Bounding H² instead of H: the Majorana–Hubbard model on a graph of six sites and seven bonds

The γᵢ are Hermitian, with γᵢγⱼ + γⱼγᵢ = 2δᵢⱼ, and act on 8 states, of both fermion parities. A string is a Hermitian product such as iγ₁γ₂, and squares to 1. Enclose the lowest eigenvalue E₀ of
  (a) H = iγ₁γ₂ − iγ₁γ₃ − iγ₂γ₄ − 2iγ₃γ₄ − iγ₃γ₅ − iγ₄γ₅ + iγ₅γ₆ + 2γ₁γ₂γ₃γ₄
  (b) H = 3iγ₁γ₂ + 3iγ₁γ₃ + 3iγ₂γ₄ + 2iγ₃γ₄ + 3iγ₃γ₅ + 3iγ₄γ₅ + 3iγ₅γ₆ − 2γ₁γ₂γ₃γ₄

Bounds are rounded outwards (lower ones down, upper ones up). Percentages come from the rounded numbers as printed.

(a) A sum Σ aP of mutually anticommuting strings squares to Σ a², so it is at least −√(Σ a²). Splitting the terms into such groups,
  iγ₁γ₂ − iγ₁γ₃ ≥ −√(1 + 1) = −√2
  −iγ₂γ₄ − 2iγ₃γ₄ ≥ −√(1 + 4) = −√5
  2γ₁γ₂γ₃γ₄ − iγ₃γ₅ − iγ₄γ₅ ≥ −√(4 + 1 + 1) = −√6
  iγ₅γ₆ ≥ −1
and E₀ ≥ −1 − √2 − √5 − √6 ≥ −7.0998.

In H², only commuting pairs leave cross terms:
  2(iγ₁γ₂)(−2iγ₃γ₄) = 4γ₁γ₂γ₃γ₄
  2(iγ₁γ₂)(−iγ₃γ₅) = 2γ₁γ₂γ₃γ₅
  2(iγ₁γ₂)(−iγ₄γ₅) = 2γ₁γ₂γ₄γ₅
  2(iγ₁γ₂)(iγ₅γ₆) = −2γ₁γ₂γ₅γ₆
  2(iγ₁γ₂)(2γ₁γ₂γ₃γ₄) = −4iγ₃γ₄
  2(−iγ₁γ₃)(−iγ₂γ₄) = 2γ₁γ₂γ₃γ₄
  2(−iγ₁γ₃)(−iγ₄γ₅) = −2γ₁γ₃γ₄γ₅
  2(−iγ₁γ₃)(iγ₅γ₆) = 2γ₁γ₃γ₅γ₆
  2(−iγ₁γ₃)(2γ₁γ₂γ₃γ₄) = −4iγ₂γ₄
  2(−iγ₂γ₄)(−iγ₃γ₅) = 2γ₂γ₃γ₄γ₅
  2(−iγ₂γ₄)(iγ₅γ₆) = 2γ₂γ₄γ₅γ₆
  2(−iγ₂γ₄)(2γ₁γ₂γ₃γ₄) = −4iγ₁γ₃
  2(−2iγ₃γ₄)(iγ₅γ₆) = 4γ₃γ₄γ₅γ₆
  2(−2iγ₃γ₄)(2γ₁γ₂γ₃γ₄) = 8iγ₁γ₂
  2(iγ₅γ₆)(2γ₁γ₂γ₃γ₄) = 4iγ₁γ₂γ₃γ₄γ₅γ₆
So H² = 14 + 6γ₁γ₂γ₃γ₄ + 2γ₁γ₂γ₃γ₅ + 2γ₁γ₂γ₄γ₅ − 2γ₁γ₂γ₅γ₆ − 4iγ₃γ₄ − 2γ₁γ₃γ₄γ₅ + 2γ₁γ₃γ₅γ₆ − 4iγ₂γ₄ + 2γ₂γ₃γ₄γ₅ + 2γ₂γ₄γ₅γ₆ − 4iγ₁γ₃ + 4γ₃γ₄γ₅γ₆ + 8iγ₁γ₂ + 4iγ₁γ₂γ₃γ₄γ₅γ₆. Shifting H cancels iγ₂γ₄ and iγ₁γ₃: (H − 2)² = 18 − 2γ₁γ₂γ₃γ₄ + 2γ₁γ₂γ₃γ₅ + 2γ₁γ₂γ₄γ₅ − 2γ₁γ₂γ₅γ₆ + 4iγ₃γ₄ + 4iγ₁γ₂ − 2γ₁γ₃γ₄γ₅ + 2γ₁γ₃γ₅γ₆ + 2γ₂γ₃γ₄γ₅ + 2γ₂γ₄γ₅γ₆ + 4iγ₄γ₅ + 4iγ₃γ₅ + 4γ₃γ₄γ₅γ₆ + 4iγ₁γ₂γ₃γ₄γ₅γ₆ − 4iγ₅γ₆.

Grouping again,
  4iγ₁γ₂ + 2γ₁γ₃γ₅γ₆ ≤ √(16 + 4) = 2√5
  4iγ₃γ₄ + 4iγ₃γ₅ + 4iγ₄γ₅ ≤ √(16 + 16 + 16) = 4√3
  2γ₁γ₂γ₃γ₅ + 2γ₁γ₂γ₄γ₅ − 2γ₁γ₃γ₄γ₅ + 2γ₂γ₃γ₄γ₅ − 4iγ₅γ₆ ≤ √(4 + 4 + 4 + 4 + 16) = 4√2
  2γ₂γ₄γ₅γ₆ + 4γ₃γ₄γ₅γ₆ ≤ √(4 + 16) = 2√5
  −2γ₁γ₂γ₃γ₄ − 2γ₁γ₂γ₅γ₆ + 4iγ₁γ₂γ₃γ₄γ₅γ₆ ≤ 8 (term by term)
Thus (H − 2)² ≤ 26 + 4√2 + 4√3 + 4√5 and E₀ ≥ −4.8942.

For an upper bound, start from the state with iγ₁γ₂ = iγ₃γ₄ = 1, iγ₅γ₆ = −1. With c = cos θ and s = sin θ, U = exp(iθG/2) has U†PU = cP + i·sPG if P anticommutes with G. Apply U in turn for
  G = iγ₄γ₅, c₁ = 40/41, s₁ = 9/41
  G = γ₁γ₂γ₃γ₅, c₂ = 40/41, s₂ = 9/41
Only products of the fixed strings have nonzero means in the starting state, so ⟨iγ₁γ₂⟩ = 1, ⟨iγ₁γ₃⟩ = ⟨iγ₂γ₄⟩ = 0, ⟨iγ₃γ₄⟩ = c₁c₂ = 1600/1681, ⟨iγ₃γ₅⟩ = s₁ = 9/41, ⟨iγ₄γ₅⟩ = c₁s₂ = 360/1681, ⟨iγ₅γ₆⟩ = ⟨γ₁γ₂γ₃γ₄⟩ = −c₁c₂ = −1600/1681. This gives ⟨H⟩ = 1 − 2·(1600/1681) − 9/41 − 360/1681 − 1600/1681 + 2·(−1600/1681) = −7048/1681 ≤ −4.1927.

Hence −4.8942 ≤ E₀ ≤ −4.1927, a gap of 17% of the trial energy's depth below the spectrum's mean (at 0). Numerically (uncertified) E₀ ≈ −4.2218, so the lower bound has 96% of the slack.

(b) Grouping the terms,
  3iγ₁γ₂ + 3iγ₁γ₃ ≥ −√(9 + 9) = −3√2
  3iγ₂γ₄ + 2iγ₃γ₄ ≥ −√(9 + 4) = −√13
  3iγ₃γ₅ + 3iγ₄γ₅ + 3iγ₅γ₆ ≥ −√(9 + 9 + 9) = −3√3
  −2γ₁γ₂γ₃γ₄ ≥ −2
and E₀ ≥ −2 − 3√2 − 3√3 − √13 ≥ −15.0444.

The cross terms are
  2(3iγ₁γ₂)(2iγ₃γ₄) = −12γ₁γ₂γ₃γ₄
  2(3iγ₁γ₂)(3iγ₃γ₅) = −18γ₁γ₂γ₃γ₅
  2(3iγ₁γ₂)(3iγ₄γ₅) = −18γ₁γ₂γ₄γ₅
  2(3iγ₁γ₂)(3iγ₅γ₆) = −18γ₁γ₂γ₅γ₆
  2(3iγ₁γ₂)(−2γ₁γ₂γ₃γ₄) = 12iγ₃γ₄
  2(3iγ₁γ₃)(3iγ₂γ₄) = 18γ₁γ₂γ₃γ₄
  2(3iγ₁γ₃)(3iγ₄γ₅) = −18γ₁γ₃γ₄γ₅
  2(3iγ₁γ₃)(3iγ₅γ₆) = −18γ₁γ₃γ₅γ₆
  2(3iγ₁γ₃)(−2γ₁γ₂γ₃γ₄) = −12iγ₂γ₄
  2(3iγ₂γ₄)(3iγ₃γ₅) = 18γ₂γ₃γ₄γ₅
  2(3iγ₂γ₄)(3iγ₅γ₆) = −18γ₂γ₄γ₅γ₆
  2(3iγ₂γ₄)(−2γ₁γ₂γ₃γ₄) = −12iγ₁γ₃
  2(2iγ₃γ₄)(3iγ₅γ₆) = −12γ₃γ₄γ₅γ₆
  2(2iγ₃γ₄)(−2γ₁γ₂γ₃γ₄) = 8iγ₁γ₂
  2(3iγ₅γ₆)(−2γ₁γ₂γ₃γ₄) = −12iγ₁γ₂γ₃γ₄γ₅γ₆
So H² = 62 + 6γ₁γ₂γ₃γ₄ − 18γ₁γ₂γ₃γ₅ − 18γ₁γ₂γ₄γ₅ − 18γ₁γ₂γ₅γ₆ + 12iγ₃γ₄ − 18γ₁γ₃γ₄γ₅ − 18γ₁γ₃γ₅γ₆ − 12iγ₂γ₄ + 18γ₂γ₃γ₄γ₅ − 18γ₂γ₄γ₅γ₆ − 12iγ₁γ₃ − 12γ₃γ₄γ₅γ₆ + 8iγ₁γ₂ − 12iγ₁γ₂γ₃γ₄γ₅γ₆. Shifting H cancels iγ₃γ₄: (H − 3)² = 71 + 18γ₁γ₂γ₃γ₄ − 18γ₁γ₂γ₃γ₅ − 18γ₁γ₂γ₄γ₅ − 18γ₁γ₂γ₅γ₆ − 10iγ₁γ₂ − 18γ₁γ₃γ₄γ₅ − 18γ₁γ₃γ₅γ₆ − 30iγ₂γ₄ − 30iγ₁γ₃ + 18γ₂γ₃γ₄γ₅ − 18γ₂γ₄γ₅γ₆ − 18iγ₄γ₅ − 18iγ₃γ₅ − 12γ₃γ₄γ₅γ₆ − 12iγ₁γ₂γ₃γ₄γ₅γ₆ − 18iγ₅γ₆.

Grouping again,
  −10iγ₁γ₂ − 18γ₁γ₃γ₅γ₆ ≤ √(100 + 324) = 2√106
  −30iγ₁γ₃ − 18iγ₃γ₅ − 18γ₁γ₂γ₄γ₅ − 18γ₁γ₂γ₅γ₆ ≤ √(900 + 324 + 324 + 324) = 12√13
  −30iγ₂γ₄ − 18γ₁γ₂γ₃γ₅ − 18iγ₄γ₅ ≤ √(900 + 324 + 324) = 6√43
  −18γ₁γ₃γ₄γ₅ + 18γ₂γ₃γ₄γ₅ − 18iγ₅γ₆ ≤ √(324 + 324 + 324) = 18√3
  −18γ₂γ₄γ₅γ₆ − 12γ₃γ₄γ₅γ₆ ≤ √(324 + 144) = 6√13
  18γ₁γ₂γ₃γ₄ − 12iγ₁γ₂γ₃γ₄γ₅γ₆ ≤ 30 (term by term)
Thus (H − 3)² ≤ 101 + 18√3 + 18√13 + 6√43 + 2√106 and E₀ ≥ −13.0317.

For an upper bound, start from the state with iγ₁γ₂ = iγ₅γ₆ = −1, iγ₃γ₄ = 1. Apply U in turn for
  G = iγ₁γ₄, c₁ = 3/5, s₁ = −4/5
  G = iγ₄γ₆, c₂ = 15/17, s₂ = 8/17
  G = iγ₃γ₆, c₃ = 12/13, s₃ = 5/13
  G = iγ₂γ₃, c₄ = 12/13, s₄ = 5/13
Then ⟨iγ₁γ₂⟩ = −c₁c₄ − s₁c₃s₄ = −228/845, ⟨iγ₁γ₃⟩ = s₁c₃c₄ − c₁s₄ = −771/845, ⟨iγ₂γ₄⟩ = s₁c₂c₄ − c₁c₂c₃s₄ = −2412/2873, ⟨iγ₃γ₄⟩ = c₁c₂c₃c₄ + s₁c₂s₄ = 516/2873, ⟨iγ₃γ₅⟩ = −c₂s₃c₄ = −900/2873, ⟨iγ₄γ₅⟩ = −s₂ = −8/17, ⟨iγ₅γ₆⟩ = −c₂c₃ = −180/221, ⟨γ₁γ₂γ₃γ₄⟩ = c₂c₃ = 180/221. This gives ⟨H⟩ = 3·(−228/845) + 3·(−771/845) + 3·(−2412/2873) + 2·(516/2873) + 3·(−900/2873) + 3·(−8/17) + 3·(−180/221) − 2·(180/221) ≤ −12.1301.

Hence −13.0317 ≤ E₀ ≤ −12.1301, a gap of 7.4% of the trial energy's depth below the spectrum's mean (at 0). Numerically E₀ ≈ −12.2821, so the lower bound has 83% of the slack.